Local energies for the three-state quantum Potts model on a bow tie

The bonds ⟨ij⟩ are 1–2, 1–3, 2–3, 3–4, 3–5, 4–5. Each site has one of three colours. A bond with equal colours has energy J, and each change of one site's colour has amplitude −h. Enclose the lowest eigenvalue E₀ for
  J = −4 on 1–2, 4–5 and −2 elsewhere; h = 1 on site 3 and 2 elsewhere

Bounds are rounded outwards (lower ones down, upper ones up). Percentages come from the rounded numbers as printed.

No off-diagonal element is positive, so by Perron–Frobenius some ground state is nonnegative and has every symmetry. Up to the site permutations (1 4 2 5) and (1 2), and renaming the colours, the amplitudes (with their weights) are ψ₁ on AAAAA (3), ψ₂ on AAAAB (24), ψ₃ on AAABB (12), ψ₄ on AAABC (12), ψ₅ on AABAA (6), ψ₆ on AABAB (24), ψ₇ on AABAC (24), ψ₈ on AABBC (24), ψ₉ on AABCC (6), ψ₁₀ on ABAAB (24), ψ₁₁ on ABAAC (24), ψ₁₂ on ABABC (48), ψ₁₃ on ABCAB (12). The weight w counts the configurations that share an amplitude. H is symmetric for the squared norm Σ wψ², and ⟨H⟩ = Σ wψ(Hψ)/Σ wψ². On the amplitudes, H acts as
  (Hψ)₁ = −16ψ₁ − 16ψ₂ − 2ψ₅
  (Hψ)₂ = −2ψ₁ − 12ψ₂ − 2ψ₃ − 2ψ₄ − ψ₆ − ψ₇ − 4ψ₁₀ − 4ψ₁₁
  (Hψ)₃ = −4ψ₂ − 13ψ₃ − 4ψ₄ − 4ψ₆ − 4ψ₈ − ψ₉
  (Hψ)₄ = −4ψ₂ − 4ψ₃ − 8ψ₄ − 2ψ₈ − 8ψ₁₂
  (Hψ)₅ = −ψ₁ − 9ψ₅ − 8ψ₆ − 8ψ₇
  (Hψ)₆ = −ψ₂ − 2ψ₃ − 2ψ₅ − 6ψ₆ − 3ψ₇ − 2ψ₈ − 4ψ₁₀ − 4ψ₁₂
  (Hψ)₇ = −ψ₂ − 2ψ₅ − 3ψ₆ − 4ψ₇ − 2ψ₈ − 2ψ₉ − 4ψ₁₂ − 4ψ₁₃
  (Hψ)₈ = −2ψ₃ − ψ₄ − 2ψ₆ − 2ψ₇ − 7ψ₈ − 2ψ₉ − 4ψ₁₁ − 4ψ₁₂
  (Hψ)₉ = −2ψ₃ − 8ψ₇ − 8ψ₈ − 8ψ₉
  (Hψ)₁₀ = −4ψ₂ − 4ψ₆ − 5ψ₁₀ − 4ψ₁₁ − 4ψ₁₂ − ψ₁₃
  (Hψ)₁₁ = −4ψ₂ − 4ψ₈ − 4ψ₁₀ − 4ψ₁₁ − 6ψ₁₂
  (Hψ)₁₂ = −2ψ₄ − 2ψ₆ − 2ψ₇ − 2ψ₈ − 2ψ₁₀ − 3ψ₁₁ − 5ψ₁₂ − 2ψ₁₃
  (Hψ)₁₃ = −8ψ₇ − 2ψ₁₀ − 8ψ₁₂
The row sums are −34, −28, −30, −26, −26, −24, −22, −24, −26, −22, −22, −20, −18, so E₀ ≥ −34 (Gershgorin).

For any positive ψ, the lowest level is a weighted average of the entry-by-entry ratios Hψ/ψ, as the overlap of ψ with that nonnegative ground state shows. So the least ratio is a lower bound (Barta), while ⟨H⟩ is an upper bound. ψ = (5, 3, 3, 3, 3, 2, 2, 2, 2, 2, 2, 2, 2) gives Hψ = (−134, −78, −81, −68, −64, −53, −47, −51, −54, −48, −48, −42, −36), with ratios of about −26.8, −26, −27, −22.67, −21.33, −26.5, −23.5, −25.5, −27, −24, −24, −21, −18. The least gives E₀ ≥ −27, and ⟨H⟩ = (−2010 − 5616 − 2916 − 2448 − 1152 − 2544 − 2256 − 2448 − 648 − 2304 − 2304 − 4032 − 864)/(75 + 216 + 108 + 108 + 54 + 96 + 96 + 96 + 24 + 96 + 96 + 192 + 48) ≤ −24.1701.

ψ = (17, 9, 10, 7, 7, 6, 5, 6, 7, 5, 5, 4, 4) gives Hψ = (−430, −227, −249, −176, −168, −142, −119, −141, −164, −125, −124, −101, −82), with ratios of about −25.29, −25.22, −24.9, −25.14, −24, −23.67, −23.8, −23.5, −23.43, −25, −24.8, −25.25, −20.5. The least gives E₀ ≥ −430/17 ≥ −25.2942, and ⟨H⟩ = (−21930 − 49032 − 29880 − 14784 − 7056 − 20448 − 14280 − 20304 − 6888 − 15000 − 14880 − 19392 − 3936)/(867 + 1944 + 1200 + 588 + 294 + 864 + 600 + 864 + 294 + 600 + 600 + 768 + 192) ≤ −24.5798.

Hence −25.2942 ≤ E₀ ≤ −24.5798, a gap of 8.3% of the trial energy's depth below the best unsymmetrized configuration (at −16). Numerically (uncertified) E₀ ≈ −24.6534, so the lower bound has 90% of the slack.